Three-photon Rabi model with a Kerr term: sixth level of a sector

A doublet (σz = ±1, σ₊ = σ₋† = |↑⟩⟨↓|) couples to an untruncated oscillator a. In units of a's quantum,
H = a†a + σz + 0.25a†²a² + 0.3(a³ + a†³)(σ₊ + σ₋).
Enclose the sixth-lowest eigenvalue E among the states that H connects to |0,↓⟩ (no quanta).

Bounds are rounded outwards (lower ones down, upper ones up). Gaps come from the printed numbers.

a³σ₊ annihilates |0,↓⟩, and a†³σ₊ and a†³σ₋ alternately generate |0,↓⟩, |3,↑⟩, |6,↓⟩, |9,↑⟩, |12,↓⟩, …. In this chain d(n) = ⟨n|H|n⟩ and β(n) = ⟨n−1|H|n⟩², counting sites from 0.
|6j,↓⟩: d(2j) = 6j − 1 + 0.25(6j)(6j−1) = 9j² + 4.5j − 1, β(2j) = 0.09(6j)(6j−1)(6j−2).
|6j+3,↑⟩: d(2j+1) = (6j+3) + 1 + 0.25(6j+3)(6j+2) = 9j² + 13.5j + 5.5, β(2j+1) = 0.09(6j+3)(6j+2)(6j+1).
Thus d = −1, 5.5, 12.5, 28, 44, 68.5, 93.5, 127, … and β = 0, 0.54, 10.8, 45.36, 118.8, 245.7, 440.64, 718.2, ….

For any weight q > 0, a link can lower the energy by at most qψ(n)² + (β/q)ψ(n−1)², by a completed square. So H ≥ diag R, with R(n) = d(n) − q(n) − β(n+1)/q(n+1) and q(0) = 0. For the tail, q(2j) = 0.1(6j)(6j−1) and q(2j+1) = 0.1(6j+3)(6j+2) give
R(2j) = 9j² + 4.5j − 1 − 0.1(6j)(6j−1) − 0.9(6j+1) = 5.4j² − 0.3j − 1.9,
R(2j+1) = 9j² + 13.5j + 5.5 − 0.1(6j+3)(6j+2) − 0.9(6j+4) = 5.4j² + 5.1j + 1.3.
Beyond site 11, R(n) ≥ R(12) = 190.7 ≥ x = 61.705, so there the pivots of H − x, eliminated inwards by p(n) = d(n) − x − β(n+1)/p(n+1), are at least q(n). From q(12) = 126, rounding down:
p(11): 236.295 − 3855.6/126 → 205.695
p(10): 184.795 − 2946.24/205.695 → 170.471
p(9): 141.795 − 2192.4/170.471 → 128.934
p(8): 99.295 − 1579.5/128.934 → 87.044
p(7): 65.295 − 1092.96/87.044 → 52.738
p(6): 31.795 − 718.2/52.738 → 18.176
p(5): 6.795 − 440.64/18.176 → −17.448
p(4): −17.705 + 245.7/17.448 → −3.624
p(3): −33.705 + 118.8/3.624 → −0.924
p(2): −49.205 + 45.36/0.924 → −0.115
p(1): −56.205 + 10.8/0.115 → 37.708
p(0): −62.705 − 0.54/37.708 → −62.72
With five negative pivots, Sylvester's law of inertia allows at most five levels below x, so E ≥ 61.705.

Cutting the chain after site 11 can only raise each level (Ritz). At x = 61.707, rounding up:
p(11): 236.293 → 236.293
p(10): 184.793 − 2946.24/236.293 → 172.325
p(9): 141.793 − 2192.4/172.325 → 129.071
p(8): 99.293 − 1579.5/129.071 → 87.056
p(7): 65.293 − 1092.96/87.056 → 52.739
p(6): 31.793 − 718.2/52.739 → 18.175
p(5): 6.793 − 440.64/18.175 → −17.451
p(4): −17.707 + 245.7/17.451 → −3.627
p(3): −33.707 + 118.8/3.627 → −0.952
p(2): −49.207 + 45.36/0.952 → −1.559
p(1): −56.207 + 10.8/1.559 → −49.279
p(0): −62.707 + 0.54/49.279 → −62.696
Six are negative, so E < 61.707.

Likewise, with more digits and enough sites to converge, for levels 1 to 7:
level | uncoupled | lower | upper
1 | −1 | −1.0950 | −1.0949
2 | 5.5 | 3.9210 | 3.9211
3 | 12.5 | 10.9611 | 10.9612
4 | 28 | 23.6812 | 23.6813
5 | 44 | 40.7343 | 40.7344
6 | 68.5 | 61.7057 | 61.7058
7 | 93.5 | 88.2732 | 88.2733
Levels 1 and 2 stay at least 5.01 apart.

Levels 5 to 7 have the mean spacing D ≈ 23.8. Each row is a separate certificate, whose pivots keep more digits than the worked ones.
last site kept | lower (pivots) | upper (chain cut there) | gap/D | time
5 | 45.8 (tail) | 76.7 | 1.3 | 6 ms
6 | 60.40 | 65.81 | 0.23 | 5 ms
8 | 61.56 | 61.84 | 0.012 | 7 ms
10 | 61.7043 | 61.7068 | 1.1e-4 | 10 ms
12 | 61.7057101 | 61.7057191 | 3.8e-7 | 9 ms
14 | 61.705715346 | 61.705715365 | 8.0e-10 | 7 ms
(tail): set by the least R further out.

The uncertified eigenvector's largest weights are 32% on |18,↓⟩, 30% on |12,↓⟩ and 24% on |15,↑⟩, with ⟨a†a⟩ ≈ 15.5 and ⟨σz⟩ ≈ −0.277.